A sum of squares for a multi-spin Ising model in a transverse field on an infinite decorated chain of three sites per cell

Each site has a spin ½ with Pauli matrices X, Y, Z, and a string is a product of these. H is the sum of h over all shifts of the site numbers by multiples of 3. Enclose the ground-state energy per cell, e₀, for
  (a) h = −Z₂Z₃Z₄ − 2Z₂Z₄Z₆ − 2Z₂Z₅Z₆ − 3X₁ − X₂ − X₃
  (b) h = 4Z₂Z₃Z₄ + Z₂Z₄Z₆ + Z₂Z₅Z₆ − X₁ − X₂ − X₃

Bounds are rounded outwards (lower ones down, upper ones up). Unless stated otherwise, percentages come from the rounded numbers as printed.

(a) Giving each term its own lowest eigenvalue, e₀ ≥ −10. The aim is to write the energy as a constant plus squares A†A, whose means cannot be negative. H is unchanged by shifts. Average the ground state over them, and write ≃ between operators that then have equal means. In A†A, two strings with real coefficients leave a cross term only if they commute, and a relative factor i reverses that. Take
  A₁ = X₂ − X₆ + iY₂Z₄Z₆ − iZ₂Z₄Y₆
    A₁†A₁ = 4 − 4X₂X₆ − 4Z₂Z₄Z₆ − 4Y₂Z₄Y₆
  A₂ = 3 − 2Z₂Z₅Z₆ − X₂ − X₆ − iY₂Z₄Z₆
    A₂†A₂ = 16 − 12Z₂Z₅Z₆ − 6X₂ − 6X₆ + 4X₂Z₄Z₅ + 2X₂X₆ − 2Z₂Z₄Z₆ + 2Y₂Z₄Y₆ ≃ 16 − 12Z₂Z₅Z₆ − 6X₂ − 6X₃ + 4X₂Z₄Z₅ + 2X₂X₆ − 2Z₂Z₄Z₆ + 2Y₂Z₄Y₆
  A₃ = 1 − Z₃Z₆
    A₃² = 2 − 2Z₃Z₆
  A₄ = 4 − 12Z₂Z₄Z₆ + 9iZ₂Y₄Z₆ + 2iY₂Z₅Z₆ + 3Z₃Z₆
    A₄†A₄ = 254 − 96Z₂Z₄Z₆ + 24Z₃Z₆ − 216X₄ − 48X₂Z₄Z₅ − 72Z₂Z₃Z₄ ≃ 254 − 96Z₂Z₄Z₆ + 24Z₃Z₆ − 216X₁ − 48X₂Z₄Z₅ − 72Z₂Z₃Z₄
Let W = 6A₁†A₁ + 12A₂†A₂ + 12A₃² + A₄†A₄, and compare it with the energy term by term:
operator | coefficient in W | in 72h
Z₂Z₃Z₄ | −72 | −72
Z₂Z₄Z₆ | 6·(−4) + 12·(−2) − 96 = −144 | −144
Z₂Z₅Z₆ | 12·(−12) = −144 | −144
X₁ | −216 | −216
X₂ | 12·(−6) = −72 | −72
X₃ | 12·(−6) = −72 | −72
X₂X₆ | 6·(−4) + 12·2 = 0 | 0
Y₂Z₄Y₆ | 6·(−4) + 12·2 = 0 | 0
X₂Z₄Z₅ | 12·4 − 48 = 0 | 0
Z₃Z₆ | 12·(−2) + 24 = 0 | 0
1 | 6·4 + 12·16 + 12·2 + 254 = 494 | 0
So 72h ≃ W − 494. As ⟨W⟩ ≥ 0, e₀ ≥ −247/36 ≥ −6.8612.

For an upper bound, take these blocks side by side (unnormalized, with Z = 1 on ↑), repeated every three sites:
  5|↑⟩ + 2|↓⟩ on site 1, with ⟨X₁⟩ = 20/29, ⟨Z₁⟩ = 21/29
  7|↑⟩ + |↓⟩ on site 2, with ⟨X₂⟩ = 7/25, ⟨Z₂⟩ = 24/25
  7|↑⟩ + |↓⟩ on site 3, with ⟨X₃⟩ = 7/25, ⟨Z₃⟩ = 24/25
A term's mean is the product of its parts' means in the blocks. This gives ⟨h⟩ = −(24/25)·(24/25)·(21/29) − 2·(24/25)·(21/29)·(24/25) − 2·(24/25)·(24/25)·(24/25) − 3·(20/29) − 7/25 − 7/25 ≤ −6.4005.

Hence −6.8612 ≤ e₀ ≤ −6.4005, a gap of 7.2% of the trial energy's depth below the spectrum's mean (at 0). A ring of 12 sites gives −6.498 (uncertified). Of the unrounded lower bound's slack in that ring, in shares rounded to add up, the squares in turn hold 22%, 52%, 13%, 13%.

(b) Term by term, e₀ ≥ −9. Average as before. Take
  A₁ = 2 + 5Z₂Z₃Z₄ − 3iY₂Z₃Z₄ + 2iY₂Z₅Z₆ + 3Z₃Z₄Z₅Z₆
    A₁†A₁ = 51 + 20Z₂Z₃Z₄ − 30X₂ + 20X₂Z₃Z₄Z₅Z₆ + 30Z₂Z₅Z₆
  A₂ = 3 − 10X₆ + 9iZ₂Z₄Y₆ + 2iZ₅Z₆Y₇
    A₂†A₂ = 194 − 60X₆ + 180Z₂Z₄Z₆ − 40Z₅Y₆Y₇ ≃ 194 − 60X₃ + 180Z₂Z₄Z₆ − 40Z₂Y₃Y₄
  A₃ = 10 + 10Z₂Z₃Z₄ − 3X₄ − 2iZ₂Y₃Z₄ − 2iY₂Z₅Z₆
    A₃†A₃ = 217 + 200Z₂Z₃Z₄ − 60X₄ − 40X₃ − 40X₂Z₃Z₄Z₅Z₆ + 12Z₂Y₃Y₄ ≃ 217 + 200Z₂Z₃Z₄ − 60X₁ − 40X₃ − 40X₂Z₃Z₄Z₅Z₆ + 12Z₂Y₃Y₄
Let W = 6A₁†A₁ + A₂†A₂ + 3A₃†A₃:
operator | in W | in 180h
Z₂Z₃Z₄ | 6·20 + 3·200 = 720 | 720
Z₂Z₄Z₆ | 180 | 180
Z₂Z₅Z₆ | 6·30 = 180 | 180
X₁ | 3·(−60) = −180 | −180
X₂ | 6·(−30) = −180 | −180
X₃ | −60 + 3·(−40) = −180 | −180
X₂Z₃Z₄Z₅Z₆ | 6·20 + 3·(−40) = 0 | 0
Z₂Y₃Y₄ | −40 + 3·12 = −4 | 0
1 | 6·51 + 194 + 3·217 = 1151 | 0
So 180h ≃ W − 1151 + 4Z₂Y₃Y₄. As ⟨W⟩ ≥ 0 and no string's mean exceeds 1 in size, e₀ ≥ (−1151 − 4)/180 = −77/12 ≥ −6.4167.

For an upper bound, take the state, repeated every three sites:
  |↑↑↑⟩ + 7|↑↓↑⟩ + |↑↓↓⟩ + |↓↓↑⟩ on sites 2, 3 and 4, with ⟨X₂⟩ = ⟨X₃⟩ = ⟨X₄⟩ = 7/26, ⟨Z₂⟩ = 25/26, ⟨Z₃⟩ = −25/26, ⟨Z₂Z₃⟩ = −12/13, ⟨Z₂Z₄⟩ = 12/13, ⟨Z₂Z₃Z₄⟩ = −23/26
This gives ⟨h⟩ = 4·(−23/26) + (12/13)·(−25/26) + (25/26)·(−12/13) − 7/26 − 7/26 − 7/26 = −2069/338 ≤ −6.1213.

Hence −6.4167 ≤ e₀ ≤ −6.1213, a gap of 4.8% of the trial energy's depth below the spectrum's mean (at 0). A ring of 12 sites gives −6.268. The squares hold 24%, 41%, 19%, and the leftover terms 16%.